The Hartree–Fock weight in trans-HNSO, from energy moments

HNSO is a chain H–N–S–O with dihedral angle τ (0° is cis), with z pointing from N to S and H in the yz plane on the +y side. It has N–H = 1.03 Å, N–S = 1.54 Å, O–S = 1.47 Å, ∠HNS = 107°, ∠OSN = 114° and τ = 180°. Ĥ is the Coulomb Hamiltonian of 14 electrons (18 more are frozen) in 10 orbitals: 9a′² 10a′² 11a′² 2a″² 12a′² 13a′² 3a″² of Hartree–Fock (RHF) in cc-pVDZ, and the lowest 3 of the 4 virtual combinations closest to the STO-3G space. Its rounded integrals define a finite-basis problem, not the continuum one. Energies are in mEh, with totals counted from E(RHF) = −527.329 Eh. The Fock levels are 9a′ −847 (36% on S), 10a′ −695 (37% on S), 11a′ −619 (50% on O), 2a″ −602 (48% on S), 12a′ −517 (54% on O), 13a′ −439 (38% on N), 3a″ −426 (51% on N), 4a″ 101 (48% on S), 14a′ 441 (40% on S) and 15a′ 499 (59% on S). Percentages are uncertified weights of orbitals on atoms and, below, of vectors in excitations i → a of the RHF determinant (only the largest are listed).

ψ is the lowest of 2528 ¹A′ states (in Cs), with energy E₀. Bound w = |⟨Φ|ψ⟩|², for the RHF determinant Φ, from its Lanczos coefficients a_k (diagonal) and b_k, which encode its energy moments, and a sharp floor under the second level. Bounds are rounded outwards. Widths are taken from the printed bounds; other table entries, intermediate steps and diagnostics use unrounded values.

As exceptions, (V/D)², the share of the variance and the share of the slack come from the printed numbers.

The second ¹A′ level (74% 3a″ → 4a″), rounded down, is β = 204. A verified Cholesky factorization of Ĥ − β plus a rank-one term proves that only ψ lies below it (this step needs the whole matrix, and is not timed below). So w is Φ's whole weight below 204. These are the heaviest excitations in ψ, each with the norm V and mean energy D of its part of ĤΦ, and the first-order weight (V/D)² (all uncertified):
excitation | coupling V | energy D | (V/D)² | weight in ψ
3a″² → 4a″² | 123 | 558 | 0.049 | 0.030
13a′ 3a″ → 4a″ 15a′ | 131 | 1052 | 0.016 | 0.0099
2a″² → 4a″² | 91 | 861 | 0.011 | 0.0043
2a″ → 4a″ | 0 | – | 0 | 0.0037
11a′ 2a″ → 4a″ 15a′ | 86 | 1347 | 0.0041 | 0.0028

Their V² make up 42% of the variance, b₁² = 338.20². With a₁ = 0, Cantelli's inequality gives w ≥ 204²/(204² + 338.20²) ≈ 0.266. Next, a₂ = 1540.24, so the Ritz values are 770.12 ∓ √(770.12² + 338.20²) = −70.99 and 1611.23. As E₀ is below the first, averaging (Ĥ − 1611.23)² in Φ gives w ≤ (338.20² + 1611.23²)/1682.22² ≈ 0.958 (Gauss). For the other side, the pivots of the Lanczos matrix minus β start from d₁ = −204, with d₂ = 1540.24 − 204 + 338.20²/204 = 1896.9. Closing the chain with a* = β + b₂²/d₂ = 204 + 810.86²/1896.9 = 550.6 makes β an eigenvalue, with the levels −151.5, 204 and 2038.3 (Gauss–Radau) and the lowest eigenvector (1, −0.4478, 0.5172). No spectrum with these moments has less weight below β (Chebyshev–Markov–Stieltjes), so w ≥ 1/(1 + 0.4478² + 0.5172²) ≈ 0.681.

Repeating this for 10 steps (77 ms to find a_k and b_k), the lowest levels also enclose E₀ (Lehmann, Ritz). The last column uses the uncertified w = 0.91869:
k | a_k | b_k | d_k | a* | E₀ ≥ | E₀ ≤ | w ≥ | w ≤ | width/(1 − w)
1 | 0 | 338 | −204 | −357 | −560.7 | 0 | 0.266 | 1 | 9.0
2 | 1540 | 811 | 1897 | 551 | −151.5 | −70.9 | 0.681 | 0.958 | 3.4
3 | 2947 | 1648 | 2397 | 1338 | −105.6 | −81.4 | 0.829 | 0.942 | 1.4
4 | 4131 | 2257 | 2794 | 2028 | −94.5 | −84.7 | 0.880 | 0.934 | 0.66
5 | 4844 | 2458 | 2816 | 2349 | −90.8 | −86.3 | 0.900 | 0.929 | 0.36
6 | 4963 | 2202 | 2614 | 2058 | −89.2 | −87.1 | 0.910 | 0.925 | 0.18
7 | 4067 | 1805 | 2009 | 1825 | −88.55 | −87.68 | 0.9146 | 0.9221 | 0.092
8 | 3750 | 1889 | 1925 | 2059 | −88.32 | −87.91 | 0.9166 | 0.9205 | 0.048
9 | 3796 | 1621 | 1737 | 1717 | −88.21 | −88.03 | 0.9176 | 0.9195 | 0.023
10 | 3552 | 1597 | 1836 | 1593 | −88.157 | −88.086 | 0.91816 | 0.91903 | 0.011

At k = 3, 79% of the slack is in the lower bound, whose spectrum puts 0.13 at 204. The true second level has 0.00059, and the heaviest excited levels have 0.014 at 283 (50% 2a″ → 4a″), 0.0032 at 514 (27% 12a′ → 15a′) and 0.0025 at 813 (38% 9a′ → 14a′), uncertified. Lowering β to 58 or −30 would leave w ≥ 0.625 or 0.190. Knowing E₀ = −88.12 would give Eckart's w ≥ 204/292.12 ≈ 0.698, and Gordon's w ≤ 1/(1 + (88.12/338.20)²) ≈ 0.937, and then [0.883, 0.927] at k = 2, [0.907, 0.923] at k = 3 and [0.9138, 0.9209] at k = 4.

Varying O–S, with new orbitals each time:
O–S | b₁ | a₂ | b₂ | β | w ≥ (Cantelli) | w at k = 2 | w later | heaviest excitation
1.30 Å | 317 | 1589 | 728 | 257 | 0.396 | [0.792, 0.965] | [0.9354, 0.9404] at k = 7 | 2.3% 3a″² → 4a″²
1.47 Å | 338 | 1540 | 811 | 204 | 0.266 | [0.681, 0.958] | [0.9166, 0.9205] at k = 8 | 3.0% 3a″² → 4a″²
1.70 Å | 361 | 1345 | 740 | 85 | 0.052 | [0.425, 0.941] | [0.8589, 0.8635] at k = 10 | 2.8% 3a″² → 4a″²
2.00 Å | 320 | 1182 | 629 | −16 | none | [0.109, 0.940] | [0.6995, 0.7028] at k = 13 | 8.1% 3a″ → 4a″
2.40 Å | 277 | 1211 | 599 | −69 | none | [0, 0.955] | [0.422, 0.434] at k = 20 | 23% 3a″ 13a′ → 4a″ 14a′

So w falls at each step from 1.30 Å to 2.40 Å.